The one-dimensional soft-Coulomb model of [He–He–H–H]²⁺

Four electrons on a continuous line repel by w(r) = 1/√(r² + 0.5625), in atomic units. Fixed nuclei of charges 2, 2, 1 and 1 at x = −4.5, −1.5, 1.5 and 4.5 attract each with v(x) = −2/√((x + 4.5)² + 0.5625) − 2/√((x + 1.5)² + 0.5625) − 1/√((x − 1.5)² + 0.5625) − 1/√((x − 4.5)² + 0.5625). E is the lowest singlet, and E′ the second singlet. Nuclear repulsion is not included.

Bounds, including those on v, orbital energies and Onsager's cost, are rounded outwards (lower ones down, upper ones up). Gaps and the percentage recovered come from the printed numbers.

Cutting the line at ±12 with Neumann conditions can only lower E, and v ≥ −0.590 outside. With one, two, three or four electrons out there, their repulsion dropped and the rest bounded as below, the energy is at least −7.479 − 0.590 = −8.069, −5.648 − 2 × 0.590 = −6.828, −3.128 − 3 × 0.590 = −4.898 or −4 × 0.590 = −2.360. So a lower bound for |x| < 12 holds on the whole line, up to −8.069.

At the nuclei, v(−4.5) = −8/3 − 2/√9.5625 − 1/√36.5625 − 1/√81.5625 = −3.590, v(−1.5) = −2/√9.5625 − 8/3 − 1/√9.5625 − 1/√36.5625 = −3.802, v(1.5) = −2/√36.5625 − 2/√9.5625 − 4/3 − 1/√9.5625 = −2.634 and v(4.5) = −2/√81.5625 − 2/√36.5625 − 1/√9.5625 − 4/3 = −2.209. Inside the cuts, orbitals 1 to 5 have energies of at least −3.128, −2.842, −2.278, −1.990, −1.756. Dropping w gives E ≥ −2 × 3.128 − 2 × 2.842 = −11.940.

Onsager: w is positive definite, so the four electrons with countercharges 1.2, 1.3, 0.6 and 0.3 at −4.5, −1.5, 1.5 and 4.5 have energy ≥ 0, self-terms included. In place of their repulsion, v becomes −0.8/√((x + 4.5)² + 0.5625) − 0.7/√((x + 1.5)² + 0.5625) − 0.4/√((x − 1.5)² + 0.5625) − 0.7/√((x − 4.5)² + 0.5625), at a cost of ½(4 + 1.2² + 1.3² + 0.6² + 0.3²)w(0) + 2.52w(3) + 1.11w(6) + 0.36w(9) ≤ 6.092. The new levels inside the cuts give E ≥ −2 × 1.160 − 2 × 0.992 − 6.092 = −10.396, recovering 50% of w's effect (about 3.07).

A preliminary trial state gives E ≤ −8.86. Bazley's inequality w ≥ P[P(w + c)⁻¹P]⁻¹P − c holds for any projection P and shift c > 0. If P keeps the orbital products with energy under the cutoff −8.86 + 6c, all others stay at or above −8.86, and a finite matrix gives the bound. Projected singly, the pairs in the orbitals (1,1,2,2), even or odd under exchange, would trade means for harmonic means:
pair | number | ⟨w⟩ | 1/⟨1/(w + 0.1)⟩ − 0.1
(1,1) even | 1 | 0.827 | 0.680
(1,2) odd | 3 | 0.549 − 0.158 ≈ 0.391 | 0.355
(1,2) even | 1 | 0.549 + 0.158 ≈ 0.707 | 0.546
(2,2) even | 1 | 0.781 | 0.579
First order is about −11.940 + 0.827 + 3 × 0.391 + 0.707 + 0.781 ≈ −8.452. The cutoff −8.26 keeps 201 singlets and gives −8.894. The best trial state's main configurations in the first eight orbitals have these uncertified weights.
orbitals | energy | in that matrix's lowest state | in the best trial state
(1,1,2,3) | −2 × 3.128 − 2.842 − 2.278 = −11.376 | 0.3665 | 0.3665
(1,1,2,4) | −2 × 3.128 − 2.842 − 1.990 = −11.088 | 0.2685 | 0.2668
(1,1,2,5) | −2 × 3.128 − 2.842 − 1.756 = −10.854 | 0.1275 | 0.1277
(1,1,2,2) | −2 × 3.128 − 2 × 2.842 = −11.940 | 0.1105 | 0.1047
(1,2,2,3) | −3.128 − 2 × 2.842 − 2.278 = −11.090 | 0.0556 | 0.0548
(1,2,3,5) | −3.128 − 2.842 − 2.278 − 1.756 = −10.004 | 0.0092 | 0.0105
(1,1,4,4) | −2 × 3.128 − 2 × 1.990 = −10.236 | 0.0069 | 0.0071
all others | – | 0.0553 | 0.0619

Rayleigh–Ritz with walls at ±12 gives upper bounds, and gaps are relative to w's effect, 3.07.
c | cutoff | Neumann states | lower | upper | gap | time
0.1 | −8.26 | 201 | −8.894 | −8.869 | 0.81% | 0.22 s
0.3 | −7.06 | 617 | −8.8820 | −8.8727 | 0.30% | 0.60 s
0.5 | −5.86 | 1540 | −8.8781 | −8.8737 | 0.14% | 2.7 s
So −8.8781 ≤ E ≤ −8.8737. The trial state has ⟨Σw⟩ ≈ 2.30 and largest natural occupations 1.964, 1.502, 0.494, 0.023, with 1.40, 1.58, 0.66 and 0.36 electrons nearest to x = −4.5, −1.5, 1.5 and 4.5.

The same method encloses the other state.
state | bound without w (inside the cuts) | main orbitals and weight | lower | upper | minus E
second singlet | −11.376 | (1,1,2,2), 30% | −8.744 | −8.732 | [0.1297, 0.1461]

Moving the four nuclei gives:
spacings | nuclear repulsion | that plus E | E′ − E
2, 2, 2 | 7w(2) + 4w(4) + 2w(6) = 4.5908 | [−5.847, −5.836] | [0.337, 0.362]
2.5, 2.5, 2.5 | 7w(2.5) + 4w(5) + 2w(7.5) = 3.7384 | [−5.7981, −5.7885] | [0.2089, 0.2305]
3, 3, 3 | 7w(3) + 4w(6) + 2w(9) = 3.14664 | [−5.7315, −5.7270] | [0.1297, 0.1461]
3.5, 3.5, 3.5 | 7w(3.5) + 4w(7) + 2w(10.5) = 2.7138 | [−5.687, −5.671] | [0.072, 0.107]
4.5, 4.5, 4.5 | 7w(4.5) + 4w(9) + 2w(13.5) = 2.1252 | [−5.623, −5.605] | [0.016, 0.054]
The total rises at each step outwards.